Cutting a C₂₀H₁₄ hydrocarbon with four hexagons into fragments: lower bounds in the Hubbard model

The molecule is C₂₀H₁₄, with the SMILES C=CC1=CC2=C3C(=C1)C=CC=C3C=C1C(=C)C=CC=C12. Its 20 carbons, numbered in that order, have one π orbital each, and the 23 bonds are 1–2–…–8, 9–10–…–16, 17–18–19–20, 3–8, 5–20, 6–12, 7–9, 14–20 and 15–17. The Hamiltonian is H = −t Σ hᵢⱼ + U Σ nᵢ↑nᵢ↓, where hᵢⱼ = Σσ (c†ᵢσ cⱼσ + h.c.) hops along a bond. Here t = 1 and U = 6, so energies are in units of t.

We bound E₀, the lowest energy of this finite lattice model with 20 π electrons, using interacting pieces of at most six atoms.

Bounds are rounded outwards (lower ones down, upper ones up, after a tiny safety margin that can shift even round values). Gaps and percentages come from the printed numbers.

From above, the best determinant found, which breaks spin symmetry with |n↑ − n↓| up to 0.95, gives −7.370 and a matrix-product state of bond dimension 300 gives E₀ ≤ −9.288, with a hopping energy of −17.2. For a lower bound, put xᵢ = nᵢ − 1 and qᵢ = xᵢ²/2. Since Σxᵢ = 0, the on-site terms equal 6Σqᵢ. If H is cut into pieces, E₀ is at least the sum of their lowest eigenvalues, each taken over all electron numbers N and spins S (Anderson's bound).

Start with the bonds. Each term is shared equally among those of the 23 pieces that contain it. Like pieces share a row.

piece | how many | N, S | energy ≥
−h₁₂ + 6q₁ + 3q₂ | 1 | 2, 0 | −0.7604
−h₂₃ + 3q₂ + 2q₃ | 11 | 2, 0 | −1.1085
−h₅₆ + 2(q₅ + q₆) | 6 | 2, 0 | −1.2361
−h₉,₁₀ + 3(q₉ + q₁₀) | 4 | 2, 0 | −1.0001
−h₁₅,₁₆ + 2q₁₅ + 6q₁₆ | 1 | 2, 0 | −0.8285

So E₀ ≥ −0.7604 − 11×1.1085 − 6×1.2361 − 4×1.0001 − 0.8285 = −25.1994. The pieces' ground states disagree: ⟨q₁₅⟩ is 0.073 in {15, 16} but 0.138 in {14, 15} (the trial state has 0.076). Moving a little of a term to the piece where it contributes the higher energy raises the sum.

The next table tunes the shares, then adds a free-electron piece that spans the whole graph (its minimum is −Σ|one-electron levels|), and then lets overlapping pieces trade terms Sᵢ·Sⱼ, xᵢxⱼ and longer hops that cancel in the sum. A piece that lies inside a larger one is dropped. A linking piece is a bond that those rings miss, with its neighbours if that makes at most six.

pieces | how many | atoms in each | equal | tuned | free piece | trades | gap/hopping energy | seconds
bonds | 23 | 2 | −25.20 | −24.92 | −20.45 | −20.45 | 65% | 6.8
stars (an atom and its neighbours) | 18 | 3–4 | −14.28 | −11.69 | −11.69 | −11.51 | 13% | 9.2
connected triples | 34 | 3 | −16.13 | −14.06 | −14.06 | −13.98 | 27% | 15
hexagons with linking pieces | 6 | 4–6 | −12.61 | −11.89 | −11.89 | −11.79 | 15% | 19
connected sets of four | 58 | 4 | −15.70 | −11.41 | −11.41 | −11.00 | 10% | 140
bonds with all their neighbours | 21 | 4–6 | −13.70 | −10.80 | −10.80 | −10.48 | 6.9% | 93

For the bonds with all their neighbours, the three steps remove 66%, 0% and 7% of the equal shares' gap. The stars end above the hexagons with linking pieces, although the latter have up to six atoms.

Here is a whole certificate on the stars, with the shares from the column “tuned” rounded. A piece's slack is its mean in the trial state less its bound.

piece | copies | N, S | energy ≥ | slack
−h₁₂ − 0.6h₂₃ + 6q₁ + 6.1q₂ − 0.1q₃ | 1 | 3, 1/2 | −0.789 | 0.026
−0.4h₂₃ − 0.7(h₃₄ + h₃₈) − 0.1q₂ + 5.8q₃ + 1.3q₄ + 1.4q₈ | 1 | 3, 1/2 or 5, 1/2 | −0.897 | 0.199
−0.3(h₃₄ + h₄₅) + 0.1q₃ + 3q₄ + 0.2q₅ | 1 | 3, 1/2 | −0.347 | 0.092
−0.3h₃₈ − 0.2h₇₈ + 0.2q₃ + 2.9q₈ | 1 | 3, 1/2 | −0.274 | 0.078
−0.7h₄₅ − 0.5(h₅₆ + h₅,₂₀) + 1.7q₄ + 5.6q₅ + 0.2q₆ − 0.1q₂₀ | 1 | 3, 1/2 or 5, 1/2 | −0.856 | 0.205
−0.5(h₅₆ + h₆₇ + h₆,₁₂) + 0.2q₅ + 6q₆ + 0.1(q₇ + q₁₂) | 1 | 4, 1 | −0.748 | 0.210
−0.5(h₅,₂₀ + h₁₄,₂₀) − 0.6h₁₉,₂₀ + 0.1q₁₄ + 1.2q₁₉ + 6.2q₂₀ | 1 | 4, 1 | −0.747 | 0.193
−0.5h₆₇ − 0.8h₇₈ − 0.7h₇₉ − 0.1q₆ + 6q₇ + 1.7q₈ + 0.9q₉ | 1 | 4, 1 | −1.036 | 0.242
−0.5h₆,₁₂ − 0.7h₁₁,₁₂ − 0.8h₁₂,₁₃ − 0.1q₆ + 0.9q₁₁ + 6.1q₁₂ + 1.5q₁₃ | 1 | 3, 1/2 or 5, 1/2 | −1.041 | 0.250
−0.3h₇₉ − 0.4h₉,₁₀ − 0.1q₇ + 4.3q₉ + 0.6q₁₀ | 1 | 2, 0 or 4, 0 | −0.358 | 0.098
−0.6(h₉,₁₀ + h₁₀,₁₁) + 0.8q₉ + 4.8q₁₀ + 0.9q₁₁ | 1 | 3, 1/2 | −0.705 | 0.129
−0.4h₁₀,₁₁ − 0.3h₁₁,₁₂ + 0.6q₁₀ + 4.2q₁₁ − 0.1q₁₂ | 1 | 2, 0 or 4, 0 | −0.363 | 0.103
−0.2h₁₂,₁₃ − 0.3h₁₃,₁₄ − 0.1q₁₂ + 2.9q₁₃ + 0.3q₁₄ | 1 | 2, 0 or 4, 0 | −0.300 | 0.104
−0.7h₁₃,₁₄ − 0.5(h₁₄,₁₅ + h₁₄,₂₀) + 1.6q₁₃ + 5.7q₁₄ | 1 | tie, 3 to 5 electrons | −0.860 | 0.189
−0.5h₁₄,₁₅ − h₁₅,₁₆ − 0.7h₁₅,₁₇ − 0.1q₁₄ + 6.1q₁₅ + 6q₁₆ + 0.7q₁₇ | 1 | 3, 1/2 or 5, 1/2 | −1.012 | 0.103
−0.3h₁₅,₁₇ − 0.4h₁₇,₁₈ − 0.1q₁₅ + 4.2q₁₇ + 0.6q₁₈ | 1 | 2, 0 or 4, 0 | −0.363 | 0.094
−0.6(h₁₇,₁₈ + h₁₈,₁₉) + 1.1q₁₇ + 4.8q₁₈ + 0.6q₁₉ | 1 | 3, 1/2 | −0.706 | 0.135
−0.4(h₁₈,₁₉ + h₁₉,₂₀) + 0.6q₁₈ + 4.2q₁₉ − 0.1q₂₀ | 1 | 3, 1/2 | −0.440 | 0.105

So E₀ ≥ −0.789 − 0.897 − 0.347 − 0.274 − 0.856 − 0.748 − 0.747 − 1.036 − 1.041 − 0.358 − 0.705 − 0.363 − 0.300 − 0.860 − 1.012 − 0.363 − 0.706 − 0.440 = −11.842. The slacks add up to 2.555, which is this certificate's gap up to rounding, and 10% of that lies in the piece on {6, 11, 12, 13}. The best entry in the table of all the cuts gives −10.48 ≤ E₀ ≤ −9.288.